Consistent marginals for the spin-½ Heisenberg J₁–J₄ chain

Each site n ∈ ℤ has a spin Sₙ of length ½ (ħ = 1), and

H = Σₙ [Sₙ·Sₙ₊₁ + 0.75 Sₙ·Sₙ₊₄].

Bound the ground-state energy per site, e, by requiring a cluster's density matrix to look translation invariant.

Gaps and percentages come from the printed, rounded numbers, unless stated otherwise.

On S₁…S₅, sharing each term equally among its copies gives

K = (1/4) (S₁·S₂ + S₂·S₃ + S₃·S₄ + S₄·S₅) + (3/4) S₁·S₅,

whose translates add up to H. The sectors of K begin at −(5 + 2√17)/16 ≈ −0.8279 for total spin ½ (5 multiplets), −0.462 for 3/2 (4) and 0.4375 for 5/2 (1). So e ≥ −0.8279 (bounds are verified and rounded outwards). Averaged over translations, the true state has the same reduced density matrix (marginal) on S₁…S₄ and S₂…S₅, and minimizing ⟨K⟩ under that condition raises the bound to −0.7296. To see what matters, each row below requires one more operator to have the same mean on all its copies in the cluster. Each was picked for its gain and simplicity, from up to 13 tried at that step.

operator | copies' means in the previous optimal density matrix | e ≥ | part of the full gain so far
Sₙ·Sₙ₊₁ | −0.06, −0.49, −0.49, −0.06 | −0.7381 | 91%
Sₙ·Sₙ₊₂ | 0.001, −0.11, 0.001 | −0.7296 | 100%

The multipliers of these conditions add terms that cancel between translates. Rounded, they give the certificate

K′ = 0.42 S₁·S₂ + 0.08 S₂·S₃ + 0.08 S₃·S₄ + 0.42 S₄·S₅ + 0.75 S₁·S₅ + 0.08 S₁·S₃ − 0.16 S₂·S₄ + 0.08 S₃·S₅.

The sectors of K′ begin at −0.73103 for total spin ½, −0.609 for 3/2 and 0.4375 for 5/2. So e ≥ −0.7311. The last row's −0.7296 uses the multipliers before rounding, in a separate certificate.

On S₁…S₆, equal shares give −0.7785, and equal marginals on S₁…S₅ and S₂…S₆ give −0.6935.

operator | copies' means in the previous optimal density matrix | e ≥ | part of the full gain so far | lost if only this row is dropped (from unrounded values)
Sₙ·Sₙ₊₁ | −0.24, −0.08, −0.73, −0.08, −0.24 | −0.6985 | 94% | 11%
Sₙ·Sₙ₊₂ | 0.025, −0.017, −0.017, 0.025 | −0.6975 | 95% | 5%
(Sₙ·Sₙ₊₁)(Sₙ₊₂·Sₙ₊₄) | 0.050, 0.082 | −0.6936 | 99.9% | 5%

Rounded, the multipliers of these conditions give

K″ = 0.2 S₁·S₂ + 0.2 S₂·S₃ + 0.1 S₃·S₄ + 0.3 S₄·S₅ + 0.2 S₅·S₆ + 0.375 S₁·S₅ + 0.375 S₂·S₆ − 0.1 S₁·S₃ + 0.1 S₂·S₄ − 0.2 S₃·S₅ + 0.2 S₄·S₆ − 0.2 (S₁·S₂)(S₃·S₅) + 0.2 (S₂·S₃)(S₄·S₆).

The sectors of K″ begin at −0.6974 for total spin 0, −0.6968 for 1, −0.220 for 2 and 0.4375 for 3. So e ≥ −0.6974. The last row's −0.6936 uses the multipliers before rounding, and the full −0.6935 uses all the conditions, in separate certificates.

Matrix-product states of bond dimension χ give e ≤ −0.392 (χ = 2), −0.447 (χ = 4), −0.504 (χ = 8), −0.527 (χ = 16) and −0.531 (χ = 32). The best product state found has −0.369, so the correlation energy is about 0.162. The table's three lower bounds impose no condition, equal means for the terms of H, and equal marginals. The gap from the third to −0.531 is given relative to the correlation energy.

cluster | states | no condition | terms of H | marginals | gap | time
S₁…S₅ | 32 | −0.8279 | −0.7381 | −0.7296 | 123% | 0.05 s
S₁…S₆ | 64 | −0.7785 | −0.6985 | −0.6935 | 100% | 0.06 s
S₁…S₇ | 128 | −0.697 | −0.695 | −0.693 | 100% | 0.09 s
S₁…S₈ | 256 | −0.707 | −0.694 | −0.693 | 100% | 0.1 s
S₁…S₉ | 512 | −0.644 | −0.604 | −0.578 | 29% | 0.5 s
S₁…S₁₀ | 1024 | −0.645 | −0.596 | −0.574 | 27% | 6 s

Hence −0.574 ≤ e ≤ −0.531. The lower bound comes from the marginals on S₁…S₁₀, by a separate certificate that is not printed. On S₁…S₁₀, operators outside H close 34% of the gap left at −0.596.

uncertified mean | optimum on 5 spins | on 10 | trial state
Sₙ·Sₙ₊₁ | −0.297 | −0.340 | −0.304
Sₙ·Sₙ₊₄ | −0.577 | −0.311 | −0.304
Sₙ·Sₙ₊₂ | −0.013 | 0.076 | 0.033

The optimum has entropy 1.96 bits on S₁…S₅ but 2.75 on S₁…S₄, a drop that no translation-invariant state can have. On S₁…S₁₀ the drop is 1.0 bits.

With coefficient g on O = Sₙ·Sₙ₊₄, equal marginals within S₁…S₈ and freshly optimized trial states with χ ≤ 16 give:

g | e ≥ | e ≤ | product state | gap | ⟨O⟩ at the optimum | in the trial state
0.375 | −0.485 | −0.437 | −0.280 | 31% | −0.490 | −0.147
0.75 | −0.693 | −0.527 | −0.369 | 105% | −0.611 | −0.291
1.125 | −0.935 | −0.645 | −0.461 | 158% | −0.673 | −0.334
1.5 | −1.194 | −0.775 | −0.554 | 190% | −0.704 | −0.354
2.25 | −1.733 | −1.048 | −0.741 | 223% | −0.729 | −0.373